Weighted clusters for the mixed-spin (1, 1/2) Heisenberg model on a bond-depleted square-octagon lattice, J = (1, 0.3, 1, −0.2)

Spins 1 (A sites) and 1/2 (B and C sites) sit on an infinite square-octagon lattice with 1/12 of its bonds removed. Its 2D cell has eight sites (A1 to A4, B1, B2, C1, C2), and A3(−1,0) is A3 shifted by (−1,0) cells. Each cell's eleven bonds form four symmetry classes:
class 1, J₁ = 1: A1–B1, A2–B1, A3–B2, A4–B2 (making three-site paths)
class 2, J₂ = 0.3: A1–C1, A2–C1, A3–C2, A4–C2 (making three-site paths)
class 3, J₃ = 1: B1–B2 (making dimers)
class 4, J₄ = −0.2: A1–A3(−1,0), A2–A4(0,1) (making dimers)
H = Σ J Sᵢ·Sⱼ counts each bond once, with ħ = 1. Bound the ground-state energy per site, e.

Bounds are rounded outwards (lower ones down, upper ones up). Gaps and percentages come from the printed numbers.

Let c₁, c₂, c₃, c₄ be the means of ⟨S·S⟩ over each class. Then e = 0.5 c₁ + 0.15 c₂ + 0.125 c₃ − 0.05 c₄. Adding angular momenta shows −c₄ ≥ −1 on a bond, 2c₁ ≥ −3/2 on a two-arm star (B1, A1, A2), 2c₂ ≥ −3/2 on a two-arm star (C1, A1, A2) and 2c₁ + c₃ ≥ −7/4 on a three-arm star (B1, B2, A1, A2). Multiplying by 0.05, 0.125, 0.075 and 0.125 and summing gives e ≥ −0.5688.

Any state bounds e from above. These repeat a unit along the given cell vectors, perhaps with commuting or disjoint gates on top, so that interval arithmetic can evaluate them on the infinite lattice.
optimized unit | repeated by | e ≤
16 unentangled spins | (1,1) (1,−1) | −0.4062
16 spins with 22 commuting gates exp(−iθSᶻSᶻ), one a bond, in local axes | (1,1) (1,−1) | −0.5182
two 8-site clusters | (1,1) (1,−1) | −0.5368
two 8-site clusters joined by four 3-site gates | (1,1) (1,−1) | −0.5374

For Anderson's cluster bound, spread one cell's total couplings, 4 for c₁, 1.2 for c₂, 1 for c₃ and −0.4 for c₄, over the matching terms in a cluster, to make an operator W. Averaged over its symmetry copies, ⟨W⟩ = 8e in the ground state, so e ≥ λ/8 for its lowest eigenvalue λ. The weights can be tuned, and other terms added with weights that cancel over equivalent places, since neither changes that average. These are five of 30 clusters tried with tuned weights, each the best trade-off of bound and simplicity in its size range, except IV, picked as a weaker contrast:
I, A1 with its three neighbours and two further sites: A1, A3(−1,0), B1, C1, A2, B2
II, B1 with its three neighbours and three further sites: B1, B2, A1, A2, C1, A3(−1,0), A4(0,1)
III, a class-4 bond with its four neighbours and four further sites: A1, A3(−1,0), B1, B2(−1,0), C1, C2(−1,0), A2, A4(−1,0), B2, B1(−1,0)
IV, C1 with its two neighbours and eight further sites: C1, A1, A2, B1, B2, A3(−1,0), A4(0,1), B2(−1,0), B2(0,1), B1(−1,0), B1(0,1)
V, a class-4 bond with its four neighbours and six further sites: A1, A3(−1,0), B1, B2(−1,0), C1, C2(−1,0), A2, A4(−1,0), B2, B1(−1,0), A3, A1(−1,0)

The table has certified lower bounds on e, with the number of free weights in brackets. The gap is from a row's best bound to the best trial state's energy, relative to that energy's magnitude, 0.5374.
cluster | sites | bonds by class | equal weights | tuned weights | added pair terms | added four-site terms | gap | seconds
I | 6 | 2+2+1+1 | −0.5523 | −0.5519 (2) | −0.5519 (3) | −0.5519 (9) | 2.7% | <0.1
II | 7 | 2+2+1+2 | −0.5513 | none free | none free | none free | 2.6% | <0.1
III | 10 | 4+4+2+1 | −0.5480 | −0.5471 (2) | −0.5468 (3) | −0.5468 (9) | 1.7% | 0.8
IV | 11 | 4+2+3+2 | −0.5995 | −0.5510 (2) | −0.5473 (7) | −0.5469 (25) | 1.8% | 3
V | 12 | 6+4+2+1 | −0.5819 | −0.5469 (3) | −0.5459 (5) | not run | 1.6% | 16
On V, tuned weights close 79% of the gap from −0.5819 and added pair terms 2.2%.

Number the sites of III from 1 to 10. Each row's terms share its weight evenly.
for | terms | equal weight | mean in a ground state of that W | tuned weight
c₁ | 1–3, 2–4 | 2 | −0.705 | 2.1
c₁ | 3–7, 4–8 | 2 | −0.755 | 1.9
c₂ | 1–5, 2–6 | 0.6 | −0.688 | 0.7
c₂ | 5–7, 6–8 | 0.6 | −0.770 | 0.5
c₃ | 3–9, 4–10 | 1 | −0.252 | 1
c₄ | 1–2 | −0.4 | 0.839 | −0.4
Equal weights let c₁ be −0.755 on 3–7 but −0.705 on the equivalent 1–3. Tuning gives these two terms the weights 0.95 and 1.1, and both means become −0.731 in a mixture of the tuned W's lowest states. For total Sᶻ = 1, 2, 3, 4, 5, W's lowest levels are −4.3763, −4.3763, −4.3763, −3.7252, −3.0083, and no other sector goes below the least of them. With these rounded weights, interval Cholesky factorization proves W ≥ −4.3763, so e ≥ −0.5471.

That optimum still tells apart operators that the lattice makes equivalent. Added terms equalize the set below.
added terms | mean beforehand | weight
S·S on 1–9, 2–10 | 0.460 | −0.6556
S·S on 7–9, 8–10 | 0.463 | 0.6556
The six earlier weights are now 2.2052, 1.7948, 0.8018, 0.3982, 1, −0.4. With this rounding, W ≥ −4.3744, so e ≥ −0.5468, a gain of 0.0003.

The best lower bound is the table's entry for V with added pair terms, whose certificate isn't printed. So −0.5459 ≤ e ≤ −0.5374, which is 0.1312 to 0.1397 below the unentangled state's −0.4062. Quantum Monte Carlo on 800 sites at temperature 1/20 gives an uncertified −0.5375 ± 0.0001, 99% of the way from the lower bound to the upper.
uncertified mean | optimum of cluster V | best trial state | difference × coefficient in e
c₁ | −0.7305 | −0.7302 | 0.0002
c₂ | −0.7316 | −0.7318 | −0.00003
c₃ | −0.2433 | −0.2113 | 0.0040
c₄ | 0.8098 | 0.7228 | 0.0044
The last column adds up to 0.0086, which differs from cluster V's gap of 0.0085 owing to rounding.

Retuning cluster III, without added terms, at other values of J₂ gives these bounds, beside its uncertified means:
J₂ | e ≥ | c₁ | c₂ | c₃ | c₄
−0.3 | −0.5138 | −0.73 | 0.48 | −0.27 | 0.89
−0.1 | −0.4665 | −0.73 | 0.47 | −0.26 | 0.89
0.1 | −0.4757 | −0.73 | −0.69 | −0.26 | 0.86
0.5 | −0.6205 | −0.73 | −0.74 | −0.25 | 0.78
0.7 | −0.6946 | −0.73 | −0.74 | −0.25 | 0.76
1.1 | −0.8436 | −0.73 | −0.75 | −0.25 | 0.74
Used as a trial state at another J₂, the original ground state has energy e + (0.5 c₂)(J₂ − 0.3), which can't be below that row's bound. Since e ≤ −0.5374, J₂ = 1.1 gives c₂ ≥ (−0.8436 + 0.5374)/0.4 ≥ −0.766 and J₂ = 0.1 gives c₂ ≤ (−0.4757 + 0.5374)/(−0.1) ≤ −0.617.